Envelope bounds from Coulomb and oscillator tangents

A particle in two dimensions has H = −∇² + V with V = 8r² − 1/r − 2/(r + 2) (ħ²/2m = 1). E(n, ℓ) is the level with n radial nodes and angular momentum ℓ. Enclose E(0, 2), E(0, 4) and E(1, 5).

Bounds are rounded outwards (lower ones down, upper ones up). Percentage gaps come from the rounded numbers as printed.

Here V′ = 16r + 1/r² + 2/(r + 2)², and
  (r²V′)′ = 8r/(r + 2)³ + 48r² ≥ 0
  (V′/r)′ = −3/r⁴ − 2(3r + 2)/(r²(r + 2)³) ≤ 0
So V is convex in −1/r and concave in r². It lies above each tangent A − Z/r, with levels A − Z²/(2n + 2ℓ + 1)², and below each tangent B + ω²r², with levels B + ω(4n + 2ℓ + 2).

E(0, 2). The best Coulomb contact solves r³V′ = 25/2, near r = 0.919. At r = 7/8, Z = r²V′ = 201511/16928 and A = V + rV′ = 75715/4232, so E ≥ 75715/4232 − (201511/84640)² > 12.2. For the oscillator r³V′ = 18 near 1.01. At r = 1, ω² = V′/(2r) = 155/18 and B = V − rV′/2 = −41/18, so E ≤ −41/18 + 6√(155/18) = √310 − 41/18 < 15.4.

E(0, 4). The best Coulomb contact solves r³V′ = 81/2, near r = 1.25. At r = 5/4, Z = r²V′ = 22001/676 and A = V + rV′ = 12547/338, so E ≥ 12547/338 − (22001/6084)² > 24.0. For the oscillator r³V′ = 50 near 1.32. At r = 4/3, ω² = V′/(2r) = 26491/3200 and B = V − rV′/2 = −369/200, so E ≤ −369/200 + 10√(26491/3200) < 27.0.

E(1, 5). The best Coulomb contact solves r³V′ = 169/2, near r = 1.51. At r = 3/2, Z = r²V′ = 2713/49 and A = V + rV′ = 2630/49, so E ≥ 2630/49 − (2713/637)² > 35.5. For the oscillator r³V′ = 128 near 1.67. At r = 5/3, ω² = V′/(2r) = 246617/30250 and B = V − rV′/2 = −1899/1210, so E ≤ −1899/1210 + 16√(246617/30250) < 44.2.

The bounds, and their gap as a share of the state's kinetic energy, are
level | lower | upper | numerical (uncertified) | kinetic energy (uncertified) | gap
E(0, 2) | 12.2 | 15.4 | 15.16 | 8.83 | 36%
E(0, 4) | 24.0 | 27.0 | 26.85 | 14.4 | 21%
E(1, 5) | 35.5 | 44.2 | 43.98 | 22.9 | 38%